A Landau-level droplet of eight bosons at L = 13 with Coulomb repulsion: bounds from smaller clusters

Eight bosons in the plane are restricted to one Landau level, with orbitals of angular momentum 0, 1, 2, … and total angular momentum L = 13, which leaves 89 states. A pair of relative angular momentum m (even) has the energy V_m = (2m − 1)!!/(2m)!!, which is 1/r in the lowest level, scaled. Bound the least interaction energy E.

Bounds are rounded outwards (lower ones down, upper ones up), the certificate's constant down, and the first term of each S(x) up. Gaps come from the printed numbers.

The energy is Σ V_m n_m, where n_m ≥ 0 is the mean number of pairs with that m, so conditions on the n_m bound it from below. The m of the 28 pairs sum to 8/2 times the part of L that isn't in the centre of mass, so Σ m n_m ≤ 8·13/2 = 52, a mean m ≤ 13/7. The optimum, on the convex hull of V_m, is n₀ = 2 and n₂ = 26, with V₀ = 1 and V₂ = 3/8, so E ≥ 2·1 + 26·(3/8) → 11.75.

The guiding-centre structure factor at wave number √x is a mean square. Averaged over directions, that says S(x) = 4 exp(x/2) + Σ n_m L_m(x) ≥ 0, with Laguerre's L_m. With the first term rounded up, that optimum has S(1.5) ≈ 8.47 + 2·1.000 + 26·(−0.875) ≈ −12.3. Imposing it at 19 points up to x = 5 gives 14.36, at n₀ ≈ 6.99, n₂ ≈ 16.02 and n₄ ≈ 4.99 (rounded afterwards). The rounded certificate is V_m ≥ 0.787 − 0.113 m + 0.213 L_m(1.5) for m = 0, 2, …, 12, so E ≥ 28·0.787 − 0.113·52 − 0.213·8.47 ≥ 14.35. The unrounded certificate, which isn't printed, proves the stronger 14.36.

Clusters give another bound. Let e_k(M) be the least energy of k particles with angular momentum M. Any k of the eight have the same energy per pair as the whole, and a mean internal M ≤ 13(k − 1)/7, so the lower convex hull of e_k over all M ≤ 13 bounds that energy. Only M near the mean are listed, but the hull also takes in the others, bounded by diagonalization or by the hull for k − 1.
k = 3, mean M ≤ 26/7: for M = 0 to 8, e₃ ≥ 3, 3, 2.0625, 1.5937, 1.5937, 1.5395, 0.9897, 0.9897, 0.9259. The one internal state at M = 3 has (3 V₀ + 9 V₂)/4. The hull rests on M = 3 and 6, so E ≥ (28/3)·[(16/21)·1.5937 + (5/21)·0.9897] ≥ 13.53.
k = 4, mean M ≤ 39/7: for M = 1 to 10, e₄ ≥ 5.9999, 4.7499, 4.1249, 3.4999, 3.4999, 2.9901, 2.8753, 2.4446, 2.4446, 2.3707. The hull rests on M = 4 and 8, so E ≥ (28/6)·[(17/28)·3.4999 + (11/28)·2.4446] ≥ 14.39.
k = 5, mean M ≤ 52/7: for M = 3 to 12, e₅ ≥ 7.6562, 6.8749, 6.0937, 6.0172, 5.738, 5.028, 4.8664, 4.5121, 4.5121, 4.048. The hull rests on M = 5 and 8, so E ≥ (28/10)·[(4/21)·6.0937 + (17/21)·5.028] ≥ 14.64.
k = 6, mean M ≤ 65/7: for M = 5 to 13, e₆ ≥ 10.3124, 9.3749, 9.3749, 8.6885, 8.2104, 7.7166, 7.596, 7.0676, 7.0676. The hull rests on M = 6 and 10, so E ≥ (28/15)·[(5/28)·9.3749 + (23/28)·7.7166] ≥ 14.95.
k = 7, mean M ≤ 78/7: for M = 7 to 13, e₇ ≥ 13.3437, 13.3437, 12.7041, 11.9225, 11.4976, 10.9796, 10.8929. The hull rests on M = 10 and 12, so E ≥ (28/21)·[(3/7)·11.9225 + (4/7)·10.9796] ≥ 15.17.

From above, the best single configuration, in the orbitals 1⁷ 6¹ (exponents are occupations), has n₀, n₂, …, n₁₂ ≈ 11.27, 13.45, 0.55, 2.73, 0, 0, 0 and, from all its unrounded n_m, E ≤ 17.08. Diagonalization gives 8.88, 14.36, 2.85, 1.70, 0.21, 0.003, 1×10⁻⁶ and E ≤ 15.48.
bound | largest matrix | E ≥ | gap/15.48 | time
pairs | 1 | 11.75 | 24% | –
pairs and S(x) | 1 | 14.36 | 7.2% | 2 ms
k = 3 | 10 | 13.53 | 13% | 8 ms
k = 4 | 23 | 14.39 | 7.0% | 6 ms
k = 5 | 47 | 14.64 | 5.4% | 7 ms
k = 6 | 71 | 14.95 | 3.4% | 7 ms
k = 7 | 82 | 15.17 | 2.0% | 6 ms

For L = 10 to 15, the best of these methods, rerun at each L, put E in [16.79, 17.24], [16.25, 16.44], [15.71, 15.83], [15.17, 15.48], [14.63, 14.78], [14.21, 14.53]. So it falls strictly on reaching L = 11, 12, 13, 14 and 15, where the lowest state can't be a centre-of-mass excitation.